The 3pπ level of ClNa²⁷⁺ at R = 0.25 bohr

An electron in ℝ³ has H = −½Δ − 17/r_A − 11/r_B in atomic units, with A and B fixed 0.25 apart. In ξ = (r_A+r_B)/0.25 and η = (r_B−r_A)/0.25, 3pπ has axial angular momentum m = 1, one node in ξ and no node in η. We enclose the 3pπ eigenvalue E.

Bounds are rounded outwards (lower ones down, upper ones up). Gaps and percentages come from the printed numbers, unless stated otherwise.

At R = 0 the level is the 3p state of charge 28, at −392/9. At large R, 3pπ becomes A's n = 3 parabolic state with n₁ = 1, n₂ = 0, at −289/18.

With E = −32p², 2r_Ar_B(H−E) splits into
X = −∂(ξ²−1)∂ + 1/(ξ²−1) + p²(ξ²−1) − 7ξ on ξ > 1 and Y = −∂(1−η²)∂ + 1/(1−η²) + p²(1−η²) − 1.5η on |η| < 1.
Let α be X's second eigenvalue, and β Y's lowest. Both grow with p, and they cancel at the p of 3pπ. So any p and λ with α ≥ λ ≥ −β prove E ≥ −32p², and the reverse inequalities prove the reverse.

For a lower bound take p = 1.065 and λ = −2.7, and put ν = 7/2p = 700/213 and x = 2.13(ξ−1). Expand in Laguerre functions, f = √x e^(−x/2) Σ cₖLₖ⁽¹⁾(x), whose squared norms go as the binomials C(k+1,1). X is the diagonal 4.26(k+1) − ν(ν−1) − 7, plus D†D with D = x d/dx + x/2 − 487/213, minus 1.065/(x+4.26). D†D is a sum of squares that link neighbouring k. The last term is −1/4 plus more squares, since f²x/(x+4.26) is the minimum of (f−d)² + xd²/4.26 over a second series d with coefficients dₖ. Dropping the squares that reach k ≥ 3 can only lower X + 2.7. It leaves a diagonal tail ≥ 4.97 and this form, exact in the proof and rounded here:
−7.804c₀² − 7.088c₁² + 2.148c₂² + (1.786c₀ + 2c₁)² + 2(0.7864c₁ + 3c₂)² + 0.25(c₀ − d₀)² + 0.5(c₁ − d₁)² + 0.75(c₂ − d₂)² + 0.1174(d₀ − d₁)² + 0.3521(d₁ − d₂)².
Gaussian elimination, here and below on the exact form, gives the pivots 0.367 (d₀), −4.53 (c₀), 0.933 (d₁), 1.13 (c₁), 0.929 (d₂), 1.10 (c₂). Each negative one counts an eigenvalue under λ, and with one negative pivot, α ≥ −2.7.

On series Σ (2l+1)uₗPₗ⁽¹⁾(η) of associated Legendre functions, Y − 2.7 has the form Σ C(l+1,2)[(2l+1)(l²+l−4.2)uₗ² + 1.5(l+2)(uₗ−uₗ₊₁)² + 1.134225(l+2)(l+3)(uₗ−uₗ₊₂)²/(2l+3)]. Dropping the squares that reach l ≥ 5 leaves a tail ≥ 25.8 and this symmetric 4×4 band matrix:
l | diagonal | to l+1 | to l+2 | pivot
1 | 0.6221 | −4.5 | −2.722 | 0.622
2 | 59.22 | −18 | −9.722 | 26.7
3 | 393.3 | −45 | – | 328
4 | 1477 | – | – | 1463
With no negative pivot, β ≥ 2.7 and E ≥ −32(1.065)² ≥ −36.30.

For an upper bound keep every square, but set the coefficients with k ≥ 3 or l ≥ 5 to zero, which can only raise α and β. At p = 1.055, λ = −2.8 and ν = 700/211, X + 2.8 gives
−7.919c₀² − 7.397c₁² + 1.564c₂² + (1.818c₀ + 2c₁)² + 2(0.8175c₁ + 3c₂)² + 3(−0.1825c₂)² + 0.25(c₀ − d₀)² + 0.5(c₁ − d₁)² + 0.75(c₂ − d₂)² + 0.1185(d₀ − d₁)² + 0.3555(d₁ − d₂)² + 0.7109d₂²,
with pivots 0.368 (d₀), −4.53 (c₀), 0.937 (d₁), 1.01 (c₁), 1.64 (d₂), −3.37 (c₂), so α < −2.8. Y − 2.8 gives Σ C(l+1,2)[(2l+1)(l²+l−4.3)uₗ² + 1.5(l+2)(uₗ−uₗ₊₁)² + 1.113025(l+2)(l+3)(uₗ−uₗ₊₂)²/(2l+3)], which is about −1.5 at (u₁, u₂, u₃, u₄) = (9, 1, 0, 0). So β < 2.8 and E < −35.61.

Keeping N Laguerre and L Legendre terms, and tuning p, gives these bounds on E. The spreads are the distances between the two bounds on α, and on β, at the true p.
N | L | α spread | β spread | lower | upper | gap/(−E) | time
0 | 0 | – | – | −58.8 | none | – | 5 ms
3 | 2 | 0.003 | 0.9 | −39.6 | −35.9 | 10% | 7 ms
3 | 4 | 0.003 | 0.0008 | −35.962 | −35.950 | 0.033% | 6 ms
4 | 6 | 0.0001 | 1×10⁻⁷ | −35.95592 | −35.95546 | 0.0013% | 7 ms
5 | 6 | 1×10⁻⁵ | 1×10⁻⁷ | −35.955747 | −35.955704 | 0.00012% | 7 ms
6 | 6 | 2×10⁻⁶ | 1×10⁻⁷ | −35.9557313 | −35.9557253 | 1.7×10⁻⁵% | 7 ms
8 | 6 | 5×10⁻⁸ | 1×10⁻⁷ | −35.95572887 | −35.95572834 | 1.5×10⁻⁶% | 8 ms
The first row, with no squares, solves 8p + 3.5/p − 12.25/p² = 6.75. With long cuts but one whole group of squares omitted, the bound is −46.6 without D†D (30% too low), −41.0 without 1.5(1−η) (14% too low), −39.4 without p²(1−η²) (9.6% too low) and −36.27 without the differences of the dₖ (0.87% too low).

Uncertified, the eigenfunctions of X and Y for 3pπ have ⟨ξ⟩ = 2.661, ⟨ξ²⟩ = 9.616, ⟨η⟩ = 0.163 and ⟨η²⟩ = 0.224. So ⟨1/r_A⟩ = 8(2.661 + 0.163)/(9.616 − 0.224) = 2.41, ⟨1/r_B⟩ = 8(2.661 − 0.163)/(9.616 − 0.224) = 2.13. Their unrounded values give ⟨−½Δ⟩ = 28.3 and, by the virial theorem, dE/dR = 30.

Going through the united atom's n = 3 shell, cuts that reach a gap of 0.01% before rounding give:
level | ξ, η nodes | p | N | L | E
3sσ | 2, 0 | 1.0 | 5 | 5 | [−31.750, −31.747]
3pσ | 1, 1 | 1.2 | 3 | 6 | [−47.038, −47.033]
3pπ | 1, 0 | 1.1 | 4 | 4 | [−35.959, −35.955]
3dσ | 0, 2 | 1.3 | 3 | 7 | [−52.895, −52.893]
3dπ | 0, 1 | 1.2 | 3 | 5 | [−44.963, −44.957]
3dδ | 0, 0 | 1.1 | 3 | 4 | [−39.248, −39.246]
This proves 3dσ < 3pσ < 3dπ < 3dδ < 3pπ < 3sσ.